N-representability conditions along a potential curve: starting from 8 electrons in 6 orbitals of the molecule CCC1CNN1

We compare three geometries.
A. The molecule C₄H₁₀N₂ (SMILES CCC1CNN1, with its heavy atoms numbered from the left). Bond lengths in Å: C3–N6 1.48; N6–H16 1.02.
B. The molecule C₄H₁₀N₂, with its C3–N6 bond stretched from 1.48 to 1.70 Å. Bond lengths in Å: N6–H16 1.02.
C. The molecule C₄H₁₀N₂, with its C3–N6 bond stretched from 1.48 to 2.30 Å. Bond lengths in Å: N6–H16 1.02.

We keep 8 electrons in 6 atom-centred combinations of RHF/6-31G* orbitals, and freeze the other 40. They are 1 = sp(N6→H16), 2 = s(H16), 3 = sp(N6), 4 = sp(C3→N6), 5 = sp(N6→C3), 6 = sp(N5). At C, 4 = p(C3→N6) and 5 = p(N6→C3).

H = Σ h_pq E_pq + ½ Σ (pq|rs)(E_pq E_rs − δ_qr E_ps), where E_pq = a_p†a_q + b_p†b_q, and a and b annihilate up and down electrons. Our bounds are for this finite model, defined by these rounded integrals, with h_pq = h_qp, (pq|rs) = (qp|rs) = (rs|pq) and all others zero. Repulsion integrals under 12 were replaced by their mean field. All energies are in millihartree. H leaves out the nuclear repulsion and the frozen electrons' energy, which change with the geometry, so only the gaps can be compared between geometries. Each integral is given at A/B/C.
h11 = −4208/−4139/−4034, h22 = −2845/−2829/−2779, h33 = −3831/−3781/−3730, h44 = −2823/−2533/−1974, h55 = −4141/−3957/−3649, h66 = −2912/−2888/−2865, h12 = −409/−411/−429, h13 = −87/−128/−160, h14 = −102/−55/−23, h15 = −122/−113/−51, h16 = −40/−42/−23, h23 = −102/−120/−138, h24 = −58/−46/−32, h25 = −106/−95/−33, h26 = −3/−5/−5, h34 = −87/−85/−30, h35 = −117/−126/−82, h36 = 55/50/19, h45 = −467/−267/−55, h46 = 1/3/−1, h56 = 25/26/86
(11|11) = 957/956/954, (11|22) = 530/530/529, (11|33) = 652/644/636, (11|44) = 386/341/252, (11|55) = 742/722/678, (11|66) = 302/304/310, (22|22) = 795/797/795, (22|33) = 375/369/362, (22|44) = 269/252/220, (22|55) = 399/399/394, (22|66) = 245/248/246, (33|33) = 741/759/768, (33|44) = 365/320/232, (33|55) = 647/630/605, (33|66) = 278/275/283, (44|44) = 787/726/603, (44|55) = 514/436/289, (44|66) = 243/232/206, (55|55) = 926/842/682, (55|66) = 298/297/302, (66|66) = 746/743/732
(12|12) = 17/17/17, (13|13) = 57/54/50, (15|15) = 70/70/67, (23|23) = 0/0/12, (35|35) = 58/61/75, (45|45) = 16/13/0
(11|13) = 36/42/49, (11|14) = 23/13/0, (11|15) = 24/20/0, (11|16) = −19/−19/−15, (11|34) = 14/12/0, (11|35) = −25/−21/−13, (11|45) = −12/−14/−17, (22|12) = 33/34/35, (22|13) = 21/25/30, (22|14) = 13/0/0, (22|15) = 18/15/0, (22|23) = −37/−41/−45, (22|25) = −16/−14/0, (22|35) = −21/−20/0, (33|12) = −19/−21/−24, (33|13) = 29/20/0, (33|14) = 15/0/0, (33|15) = −35/−38/−23, (33|23) = 26/31/37, (33|25) = 20/17/0, (33|34) = 22/19/0, (33|35) = 31/19/0, (33|45) = 0/−12/−16, (44|13) = −24/−18/0, (44|14) = −18/0/0, (44|15) = 19/24/20, (44|25) = 17/15/0, (44|34) = −34/−23/0, (44|35) = 23/31/24, (44|45) = 23/0/0, (55|12) = −23/−18/0, (55|13) = −25/−13/12, (55|15) = 27/35/25, (55|23) = 18/18/17, (55|25) = 28/22/0, (55|35) = 39/50/34, (55|45) = 17/0/0, (66|13) = −12/−12/−13
(13|15) = −12/0/0, (13|35) = −13/−22/−16, (15|35) = 0/0/31

We want one set of conditions that bounds the energy E of the lowest singlet well at all three geometries. Which are needed where? The variational 2-RDM (two-electron reduced density matrix) lower bound, or bootstrap, is a semidefinite program. Its unknowns are the one- and two-body moments (expectation values), and it minimizes ⟨H⟩ under conditions that the true state meets. The moments that it finds, the minimizer, need not be those of any state. They can be taken real, and averaged over spin rotations. We start with the sum rules ⟨N⟩ = 8, ⟨E_pq N⟩ = 8⟨E_pq⟩ and ⟨S²⟩ = 0, and with ⟨O†O⟩ ≥ 0 for every O that removes two electrons (the P condition), adds two (Q) or moves one (G). At each step we try further conditions, going on to larger ones, up to a limit, if none gains much. We shortlist them by their results, and from that list keep the cheapest that lowers the largest gap at least two thirds as much as the best.

For orbital 1, say, α1 = a1†a1, β1 = b1†b1, α1′ = 1 − α1, n1 = E11, m1 = 2 − n1, q1 = n1 − 1, S1 is its spin, and s1 projects on single occupation. Numbers are computed in floating point unless they are called proved. Proved bounds are rounded outwards. Unproved energies and gains can be off by 1 in their last digit, as we round them so that they add up. Working uses the printed numbers, an expectation value given without working uses the unrounded moments, and a 0 may be a small number rounded.

The upper bounds come from trial states. Their main configurations are given as the number of electrons in each orbital, with their weights rounded down.
At A, the lowest singlet eigenvector is at −17499.171, with 112112 32.2%, 202112 18.5%, 112022 16.3%, 202022 7.9%, 112202 7.5%, 022112 6.3%.
At B, the lowest singlet eigenvector is at −16819.085, with 112112 34.2%, 202112 19.7%, 112022 15.9%, 202022 7.4%, 022112 6.6%, 112202 6.0%.
At C, the lowest singlet eigenvector is at −15919.241, with 112112 41.7%, 202112 24.8%, 112022 9.5%, 022112 7.8%, 202022 4.4%, 112202 2.5%.

Step 1. P, Q and G leave gaps of 1.240, 1.610 and 2.147.

We look at A. We show a few of the moments, rounded, in units of 10⁻⁴. We mostly pick ones that differ a lot from the trial state's, or that a test below depends on.
moment | meaning | trial state | minimizer
S1·S4 | spin correlation of sp(N6→H16) and sp(C3→N6) | −104 | −135
S1·S5 | spin correlation of sp(N6→H16) and sp(N6→C3) | 99 | 133
S2·S4 | spin correlation of s(H16) and sp(C3→N6) | 95 | 129
S2·S5 | spin correlation of s(H16) and sp(N6→C3) | −105 | −136
S4·S5 | spin correlation of sp(C3→N6) and sp(N6→C3) | −4299 | −4323
E13² | a pair from sp(N6) to sp(N6→H16) | −91 | −115
E53² | a pair from sp(N6) to sp(N6→C3) | −104 | −137
Against the trial state, the minimizer changes the terms of H that move no electrons by −1.94. Among the others, it saves most on moving a pair from sp(N6) to sp(N6→C3) (−0.19), then a pair from sp(N6) to sp(N6→H16) (−0.13), then a pair from sp(N6→H16) to sp(N6→C3) (−0.12).

We look at B.
moment | meaning | trial state | minimizer
S1·S5 | spin correlation of sp(N6→H16) and sp(N6→C3) | 128 | 175
S2·S4 | spin correlation of s(H16) and sp(C3→N6) | 125 | 170
S4·S5 | spin correlation of sp(C3→N6) and sp(N6→C3) | −4554 | −4581
E13² | a pair from sp(N6) to sp(N6→H16) | −88 | −119
E51² | a pair from sp(N6→H16) to sp(N6→C3) | −55 | −80
Against the trial state, the minimizer changes the terms of H that move no electrons by −2.54. Among the others, it saves most on moving a pair from sp(N6→H16) to sp(N6→C3) (−0.18), then a pair from sp(N6) to sp(N6→H16) (−0.17), then an electron from sp(N6) to sp(N6→H16) (−0.12).

To find the numbered tests, we scan thousands of simple inequalities at the minimizer, and pick a few that it breaks, favouring short ones with a large estimated gain. For contrast, we sometimes add one that it meets.

Erdahl's T2 condition is ⟨O†O + OO†⟩ ≥ 0 for any sum O of products of a creator followed by two annihilators. The three-body terms cancel.
(1) This tests the amplitude for moving an electron from s(H16) to sp(N6→C3) with the T2 operators u = b5†a4a5, v = b1†a1a4 and w = b5†a2a4, writing (u,v) for ⟨u†v + vu†⟩.
(u,u) = ⟨α4α5β5′ + α4′α5′β5⟩ = ⟨β5 + α4α5 − α4β5 − α5β5⟩ = 5801 + 13 − 3067 − 2742 = 5
(v,v) = ⟨α1β1′α4 + α1′β1α4′⟩ = ⟨β1 − α1β1 + α1α4 − β1α4⟩ = 6019 − 3181 + 2556 − 2675 = 2719
(w,w) = ⟨α2α4β5′ + α2′α4′β5⟩ = ⟨β5 + α2α4 − α2β5 − α4β5⟩ = 5801 + 1658 − 2464 − 3067 = 1928
(u,v) = ⟨a1†b5†b1a5⟩ = −116
(u,w) = ⟨−a5†a2α4 + a5†a2β5⟩ = −56 + (−13) = −69
(v,w) = ⟨−a1†b5†b1a2⟩ = −71
For O = 20u + v + w, (O,O) = 400(5) + 2719 + 1928 + 40(−116) + 40(−69) + 2(−71) = −895, which is impossible. The trial state gives 2541. Mixing in 895/3436 ≈ 26% of the trial state would repair it, so alone it can close at most that much of the gap.

We look at C.
moment | meaning | trial state | minimizer
S1·S2 | spin correlation of sp(N6→H16) and s(H16) | −4191 | −4230
S1·S5 | spin correlation of sp(N6→H16) and p(N6→C3) | 191 | 266
S2·S4 | spin correlation of s(H16) and p(C3→N6) | 189 | 271
E13 | an electron from sp(N6) to sp(N6→H16) | −23 | −17
E13² | a pair from sp(N6) to sp(N6→H16) | −99 | −152
Against the trial state, the minimizer changes the terms of H that move no electrons by −2.53. Among the others, it saves most on moving an electron from sp(N6) to sp(N6→H16) (−0.27), then a pair from sp(N6) to sp(N6→H16) (−0.27), then a pair from sp(N6) to p(N6→C3) (−0.22).

T1 is like T2, but for products of three annihilators.
(2) This tests the amplitude for moving two electrons from sp(N6→H16) and p(C3→N6) to s(H16) and p(N6→C3) with the T1 operators u = a1a2b5, v = b1a2a5 and w = a1b1a4.
(u,u) = ⟨α1α2β5 + α1′α2′β5′⟩ = ⟨1 − α1 − α2 − β5 + α1α2 + α1β5 + α2β5⟩ = 10
(v,v) = ⟨β1α2α5 + β1′α2′α5′⟩ = ⟨1 − β1 − α2 − α5 + β1α2 + β1α5 + α2α5⟩ = 2649
(w,w) = ⟨α1β1α4 + α1′β1′α4′⟩ = ⟨1 − α1 − β1 − α4 + α1β1 + α1α4 + β1α4⟩ = 2185
(u,v) = ⟨−a1†b5†b1a5⟩ = 177
(u,w) = ⟨−a2†b5†b1a4⟩ = −80
(v,w) = ⟨−a2†a5†a4a1⟩ = −1992
For O = 18u − 2v − w, (O,O) = 324(10) + 4(2649) + 2185 − 72(177) − 36(−80) + 4(−1992) = −1811, which is impossible. The trial state gives 3233. So alone it can close at most 1811/5044 ≈ 36% of the gap.

(3) This tests the amplitude for moving two electrons from sp(N6→H16) and p(C3→N6) to s(H16) and p(N6→C3) with the T2 operators u = a4†a1a2, v = b4†a1b2 and w = b5†a1b1.
(u,u) = ⟨α1α2α4′ + α1′α2′α4⟩ = ⟨α4 + α1α2 − α1α4 − α2α4⟩ = 4466 + 12 − 2679 − 1786 = 13
(v,v) = ⟨α1β2β4′ + α1′β2′β4⟩ = ⟨β4 + α1β2 − α1β4 − β2β4⟩ = 4466 + 2832 − 2869 − 1786 = 2643
(w,w) = ⟨α1β1β5′ + α1′β1′β5⟩ = ⟨β5 + α1β1 − α1β5 − β1β5⟩ = 5734 + 3241 − 3322 − 3500 = 2153
(u,v) = ⟨a2†b4†b2a4⟩ = −181
(u,w) = ⟨a2†b5†b1a4⟩ = 80
(v,w) = ⟨−b2†b5†b4b1⟩ = −1992
For O = 17u + 2v + w, (O,O) = 289(13) + 4(2643) + 2153 + 68(−181) + 34(80) + 4(−1992) = −1074, which is impossible. The trial state gives 4724. So alone it can close at most 1074/5798 ≈ 19% of the gap.

(4) The spin of p(C3→N6) can couple to sp(N6) only while that holds one electron, and S3·S4 is −¾ in a singlet and ¼ in a triplet. So S3·S4 ≥ −¾ s3.
⟨¾ s3 + S3·S4⟩ = 4, so it holds. The trial state gives 6.

T2′ extends T2 by letting each of its two squares add its own single annihilators, on any of the same orbitals, to O. Braces limit O to some orbitals. Three sets in braces give the orbitals for each of O's three factors. We can ask that a few orbitals have a positive reduced density matrix, with only the electron numbers and spins that the other orbitals can complete. Its higher moments are new unknowns, shared with any other condition on those orbitals.
A condition's cost is its number of Lagrange multipliers: one for an equation or inequality, and r(r + 1)/2 for each spin block with r rows, which makes 2034 for P, Q and G. Its gain is the rise in the bound when we add it and solve again.
To search for good orbitals for a type of condition, we estimate the gains of many choices at one geometry, solve with up to three of the most promising, and list the best at that geometry. Other candidates may just take the orbitals of a numbered test. In all we solve with 17 conditions, and list 10.
condition | cost | gain at A | gain at B | gain at C | largest gap
(1) alone | 1 | 0.000 | 0.020 | 0.000 | 2.147
(3) alone | 1 | 0.000 | 0.000 | 0.012 | 2.135
(4) alone | 1 | 0.000 | 0.000 | 0.000 | 2.147
(2) alone | 1 | 0.000 | 0.000 | 0.044 | 2.103
T2 on {4,5}†{1}{1,2} | 24 | 0.000 | 0.005 | 0.043 | 2.104
T2′ on {4,5}†{1}{2} | 81 | 0.010 | 0.035 | 0.060 | 2.087
T2 on {4,5,6}†{1,2}{1,2} | 84 | 0.074 | 0.092 | 0.151 | 1.996
density matrix of {1,2,5} | 91 | 0.333 | 0.435 | 0.536 | 1.611
T1 on {1,2,4,5} | 220 | 0.431 | 0.608 | 0.423 | 1.724
T2 on {1,4,5}†{1,2}{1,5} | 276 | 0.102 | 0.220 | 0.288 | 1.859
We keep the density matrix of {1,2,5}, and the gaps become 0.907, 1.175 and 1.611.

Step 2. The largest gap is at C.
moment | meaning | trial state | minimizer
m3 | holes in sp(N6) | 26 | 47
q4 | excess electrons in p(C3→N6) | −1094 | −1076
s4 | p(C3→N6) singly occupied | 7799 | 7809
S3·S4 | spin correlation of sp(N6) and p(C3→N6) | −7 | −18
E23 | an electron from sp(N6) to s(H16) | 66 | 100

(5) X = q4 + q5, the electrons in p(C3→N6) and p(N6→C3) less 2, takes integer values, so X² ≥ X.
⟨X⟩ = ⟨q4 + q5⟩ = −1076 + 1484 = 408
⟨X²⟩ = ⟨2 − s4 − s5 + 2 q4q5⟩ = 20000 − 7809 − 7515 + 2(−2138) = 400
⟨½X(X − 1)⟩ = ½(400) − ½(408) = −4, which is impossible. The trial state gives 4.5. So alone it can close at most 4/8.5 ≈ 47% of the gap.

We solve with 28 conditions, and list 11.
condition | cost | gain at A | gain at B | gain at C | largest gap
(5) alone | 1 | 0.000 | 0.000 | 0.022 | 1.589
(5) for every choice of orbitals | 15 | 0.000 | 0.000 | 0.022 | 1.589
T1 on {3,4,5} | 37 | 0.000 | 0.000 | 0.021 | 1.590
T2′ on {1,2} | 81 | 0.000 | 0.000 | 0.000 | 1.611
density matrix of {1,2,3} | 91 | 0.020 | 0.031 | 0.178 | 1.433
T2 on {1,2,3,6}†{4,5}{4,5} | 146 | 0.000 | 0.013 | 0.248 | 1.363
T1 on {1,2,4,5} | 220 | 0.248 | 0.320 | 0.212 | 1.399
T2 on {4,5}†{1,2}{2,4,5} | 308 | 0.123 | 0.180 | 0.018 | 1.593
density matrix of {1,3,4,5} | 507 | 0.601 | 0.838 | 0.875 | 0.736
T2 on {1,2}†{2,4,5}{2,4,5,6} | 543 | 0.010 | 0.027 | 0.246 | 1.365
T2′ on {3,4,5} | 606 | 0.000 | 0.000 | 0.014 | 1.597
We keep the density matrix of {1,3,4,5}, and the gaps become 0.306, 0.337 and 0.736.

Step 3. The largest gap is at C.
moment | meaning | trial state | minimizer
m3 | holes in sp(N6) | 26 | 37
S1·S2 | spin correlation of sp(N6→H16) and s(H16) | −4191 | −4201
S3·S4 | spin correlation of sp(N6) and p(C3→N6) | −7 | −12
E23 | an electron from sp(N6) to s(H16) | 66 | 77
E54q1 | an electron from p(C3→N6) to p(N6→C3), times excess electrons in sp(N6→H16) | 1704 | 1719

(6) This tests the amplitude for moving an electron from p(C3→N6) to p(N6→C3) with the T2 operators u = b4†a1a2, v = b5†a1a2 and w = b2†a1a2.
(u,u) = ⟨α1α2β4′ + α1′α2′β4⟩ = ⟨β4 + α1α2 − α1β4 − α2β4⟩ = 5
(v,v) = ⟨α1α2β5′ + α1′α2′β5⟩ = ⟨β5 + α1α2 − α1β5 − α2β5⟩ = 15
(w,w) = ⟨α1α2β2′ + α1′α2′β2⟩ = ⟨β2 + α1α2 − α1β2 − α2β2⟩ = 17
(u,v) = ⟨b5†b4 − b5†b4α1 − b5†b4α2⟩ = −11
(u,w) = ⟨b4†b2 − b4†b2α1 − b4†b2α2⟩ = 3
(v,w) = ⟨b5†b2 − b5†b2α1 − b5†b2α2⟩ = 3
For O = 5u + 3v − w, (O,O) = 25(5) + 9(15) + 17 + 30(−11) − 10(3) − 6(3) = −101, which is impossible. The trial state gives 107. So alone it can close at most 101/208 ≈ 49% of the gap.

We solve with 15 conditions, and list 8.
condition | cost | gain at A | gain at B | gain at C | largest gap
(6) alone | 1 | 0.000 | 0.000 | 0.018 | 0.718
T2 on {2,4,5}†{1}{2} | 27 | 0.000 | 0.000 | 0.018 | 0.718
density matrix of {1,2,3} | 91 | 0.005 | 0.011 | 0.083 | 0.653
T1 on {1,2,4,5} | 220 | 0.064 | 0.057 | 0.098 | 0.638
T2′ on {1,2,3,4,5}†{1}{2} | 225 | 0.000 | 0.000 | 0.031 | 0.705
T1 on {2,3}{1,2,4,5}{1,3,4,5} | 573 | 0.082 | 0.067 | 0.216 | 0.520
T1 on {1,2,3}{1,2,3,4}{1,2,4,5} | 685 | 0.137 | 0.119 | 0.216 | 0.520
T2 on {1,2,3,4,5}†{1,4}{2,4} | 750 | 0.001 | 0.001 | 0.095 | 0.641
We keep T1 on {2,3}{1,2,4,5}{1,3,4,5}, and the gaps become 0.224, 0.270 and 0.520.

Step 4. The largest gap is at C.
moment | meaning | trial state | minimizer
m3 | holes in sp(N6) | 26 | 32
q1q4 | excess electrons in sp(N6→H16) times excess electrons in p(C3→N6) | −12 | −2
q2q4 | excess electrons in s(H16) times excess electrons in p(C3→N6) | 7 | −2
E13 | an electron from sp(N6) to sp(N6→H16) | −23 | −20
E56 | an electron from sp(N5) to p(N6→C3) | −1750 | −1763

We solve with 12 conditions, and list 5.
condition | cost | gain at A | gain at B | gain at C | largest gap
T1 on {1,2,4}{2,4,5}{2,4,5} | 163 | 0.006 | 0.020 | 0.020 | 0.500
T1 on {1,2,4,5} | 220 | 0.029 | 0.030 | 0.021 | 0.499
density matrix of {1,2,4,5} | 507 | 0.153 | 0.156 | 0.205 | 0.315
T2′ on {1,2,3} | 606 | 0.000 | 0.000 | 0.000 | 0.520
T2′ on {4,5}†{1,2,5}{1,2,4,5} | 819 | 0.015 | 0.016 | 0.004 | 0.516
We keep the density matrix of {1,2,4,5}, and the gaps become 0.071, 0.114 and 0.315.

Step 5. The largest gap is at C.
moment | meaning | trial state | minimizer
m3 | holes in sp(N6) | 26 | 31
q1q4 | excess electrons in sp(N6→H16) times excess electrons in p(C3→N6) | −12 | −3
q2q4 | excess electrons in s(H16) times excess electrons in p(C3→N6) | 7 | 0
E23 | an electron from sp(N6) to s(H16) | 66 | 73
E56 | an electron from sp(N5) to p(N6→C3) | −1750 | −1758

We solve with 6 conditions, and list 4.
condition | cost | gain at A | gain at B | gain at C | largest gap
T1 on {1,2,3,4} | 220 | 0.000 | 0.000 | 0.000 | 0.315
density matrix of {1,2,3,4} | 507 | 0.059 | 0.092 | 0.196 | 0.119
density matrix of {1,2,3,5} | 507 | 0.057 | 0.090 | 0.207 | 0.108
T2 on {1,2,3,6}†{4}{1,2,3,6} | 664 | 0.000 | 0.000 | 0.007 | 0.308
We keep the density matrix of {1,2,3,5}, and the gaps become 0.014, 0.024 and 0.108.

The non-parallelity error, the largest gap less the smallest, has gone from 0.907 to 0.094. For comparison, P, Q and G would leave 0.202, 0.280 and 0.632 with all of T1 at a cost of 2695, or 0.007, 0.018 and 0.025 with all of T2′ at a cost of 30201.

For the conditions that we kept, the Lagrange multipliers write H as a constant plus terms with nonnegative expectation values (a sum-of-squares certificate, too long to print). Rounding them and the trial states, checking in exact arithmetic and rounding the result outwards proves −17499.185 ≤ E(A) ≤ −17499.170, −16819.110 ≤ E(B) ≤ −16819.084 and −15919.350 ≤ E(C) ≤ −15919.241.
Evaluating the certificate in the trial state shows where the remaining gap at C is, rounded so as to add up: 0.005 in P, 0.020 in Q, 0.043 in G, 0.010 in the density matrix of {1,3,4,5}, 0.004 in the density matrix of {1,2,4,5} and 0.026 in the density matrix of {1,2,3,5}. The other conditions have under 0.001 each.